Lehmann's bounds on two ¹A′ levels of LiHeH⁴⁺ (isosceles triangle with apex angle 45°, R = 1.25 bohr)

Two electrons move in the continuum around fixed nuclei: He and H are each a distance R from Li, at an angle of 45°, where R = 1.25. In atomic units Ĥ = h₁ + h₂ + 1/r₁₂, with h = −∇²/2 − 2/r_He − 3/r_Li − 1/r_H. Energies omit the nuclear repulsion, 2/0.9567 + 3/1.25 + 6/1.25 ≈ 9.291. The point group is Cs, with He at (0.70, 0, 0), Li at (−0.52, −0.26, 0) and H at (0.16, 0.79, 0). In the sector ¹A′ (totally symmetric), the levels are E₀ ≤ E₁ ≤ …, with each multiplet counted once. Enclose the lowest few together.

Energy bounds are rounded outwards (lower ones and ρ down, upper ones up), and certified gaps are rounded up. The height above E₀ and its percentage come from the printed bounds.

The states of h below −1.5 are counted by the eigenvalues above 1 of its Birman–Schwinger kernel. Expanding that in 1518 Sturmians, with a bound on the rest, shows that eigenvalue number 14 is at most 0.948, so there are only 13: 9×a′ + 4×a″. Gaussian orbitals |i⟩ approximate those, and 6×a′ + 3×a″ more allow for correlation. Bounds on their residuals prove h ≥ Σ eᵢ|i⟩⟨i| − 1.5(1 − P), where P projects on all 22. These are the main ones used below, with their radius about the centre of charge, their mean inverse distance from each kind of centre (which shows where they sit) and their e:

orbital | √⟨r²⟩ | ⟨1/r_He⟩ | ⟨1/r_Li⟩ | ⟨1/r_H⟩ | e
1a′ | 0.753 | 0.98 | 2.77 | 0.90 | −7.048
2a′ | 0.954 | 2.01 | 1.22 | 1.14 | −5.082
3a′ | 1.22 | 0.97 | 0.88 | 1.29 | −3.502
4a′ | 1.9 | 0.60 | 0.84 | 0.57 | −2.594
5a′ | 1.6 | 0.90 | 0.85 | 0.71 | −2.308
6a′ | 1.9 | 0.70 | 0.72 | 0.78 | −2.166

Without repulsion a configuration has its bare energy, the sum of its e. A state with an electron outside P is only known to lie above −7.048 − 1.5 = −8.548, a ceiling on every bound from these orbitals. Bazley's projection restores part of the repulsion: by Cauchy–Schwarz, 1/r₁₂ is at least the operator that is (Q r₁₂ Q)⁻¹ on a set Q of configurations and 0 elsewhere, so that replacement lowers every level.

Alone in Q, a configuration is lifted by 1/⟨r₁₂⟩, which is less than its true ⟨1/r₁₂⟩, while the others stay at their bare energies. The lowest few are:

sector | configuration | bare | ⟨r₁₂⟩ | bare + 1/⟨r₁₂⟩ | ⟨1/r₁₂⟩
¹A′ | (1a′)² | −7.048 − 7.048 = −14.096 | 0.7995 | −12.85 | 1.72
¹A′ | 1a′ 2a′ | −7.048 − 5.082 = −12.130 | 1.102 | −11.22 | 1.28
¹A′ | 1a′ 3a′ | −7.048 − 3.502 = −10.550 | 1.311 | −9.79 | 0.969
¹A′ | (2a′)² | −5.082 − 5.082 = −10.164 | 1.089 | −9.25 | 1.28
¹A′ | 1a′ 4a′ | −7.048 − 2.594 = −9.642 | 1.714 | −9.06 | 0.808
¹A′ | 1a′ 5a′ | −7.048 − 2.308 = −9.356 | 1.643 | −8.75 | 0.843
¹A′ | 1a′ 6a′ | −7.048 − 2.166 = −9.214 | 1.881 | −8.68 | 0.711

That projection supplies a ρ ≤ Eₙ. Take the lowest n Ritz functions ψ of K correlated Gaussians, with upper bounds λ and residuals r = (Ĥ − λ)ψ. If their matrix of (Ĥ − x)(Ĥ − ρ) has k negative eigenvalues, then at least k levels lie between x and ρ, so Eₙ₋ₖ > x. That is Lehmann's bound. Even with half its kinetic energy, h is certified to stay above −12.2. So with T the electrons' kinetic energy and any s > 0, Ĥ + c ≥ (T + s)/2 for c = 24.4 + s/2. Dividing the product by Ĥ + c gives a weighted bound, in which (ρ + c)μ takes the place of ‖r‖² when x is near λ, for a certified μ ≥ 2⟨r|(T + s)⁻¹|r⟩. For comparison, "one by one" estimates the gap from applying that to single functions from the top down, each taking as its ρ the better of the result for the level above and Bazley's bound on it.

¹A′ has 15·16/2 (a′⊗a′) + 7·8/2 (a″⊗a″) = 148 configurations. With Q made from the lowest orbitals:

orbitals | size of Q | E₀ ≥ | E₁ ≥ | E₂ ≥
1 | 1 | −12.846 | −12.130 | −10.550
2 | 3 | −12.802 | −11.132 | −10.550
3 | 6 | −12.797 | −11.129 | −9.783
4 | 7 | −12.793 | −11.129 | −9.783
6 | 16 | −12.765 | −11.103 | −9.779
9 | 31 | −12.757 | −11.081 | −9.770
13 | 55 | −12.754 | −11.080 | −9.746
17 | 93 | −12.706 | −11.036 | −9.735
22 | 148 | −12.658 | −10.979 | −9.695

Take n = 2, ρ = −9.695, s = 5 and c = 26.9. In brackets is each Ritz value's gap to its weighted lower bound, with both rounded outwards:

K | λ₀ | λ₁ | seconds
8 | −12.469 (1.051) | −10.764 (2.490) | 0.2
16 | −12.534 (0.315) | −10.836 (1.070) | 0.3
32 | −12.553 (0.071) | −10.870 (0.225) | 0.7
64 | −12.557 (0.013) | −10.876 (0.044) | 1.9
128 | −12.5582 (0.0019) | −10.8776 (0.0058) | 7.0
256 | −12.55836 (0.00024) | −10.87777 (0.00087) | 27

At K = 256, the certified gaps compare with the estimates from the matrix's diagonal alone:

level | ‖r‖²/(ρ − λ) | unweighted gap | μ(ρ + c)/(ρ − λ) | weighted gap | one by one
E₀ | 0.569/2.86336 ≈ 0.20 | 0.21 | 3.80×10⁻⁵·17.205/2.86336 ≈ 0.00023 | 0.00024 | 0.00036
E₁ | 0.634/1.18277 ≈ 0.54 | 0.54 | 5.88×10⁻⁵·17.205/1.18277 ≈ 0.00086 | 0.00087 | 0.00086

level | leading configurations (uncertified) | best enclosure | height above E₀
E₀ | (1a′)² 93% | [−12.55860, −12.55836] | —
E₁ | 1a′ 2a′ 92% | [−10.87864, −10.87777] | [1.67972, 1.68083] (±0.033%)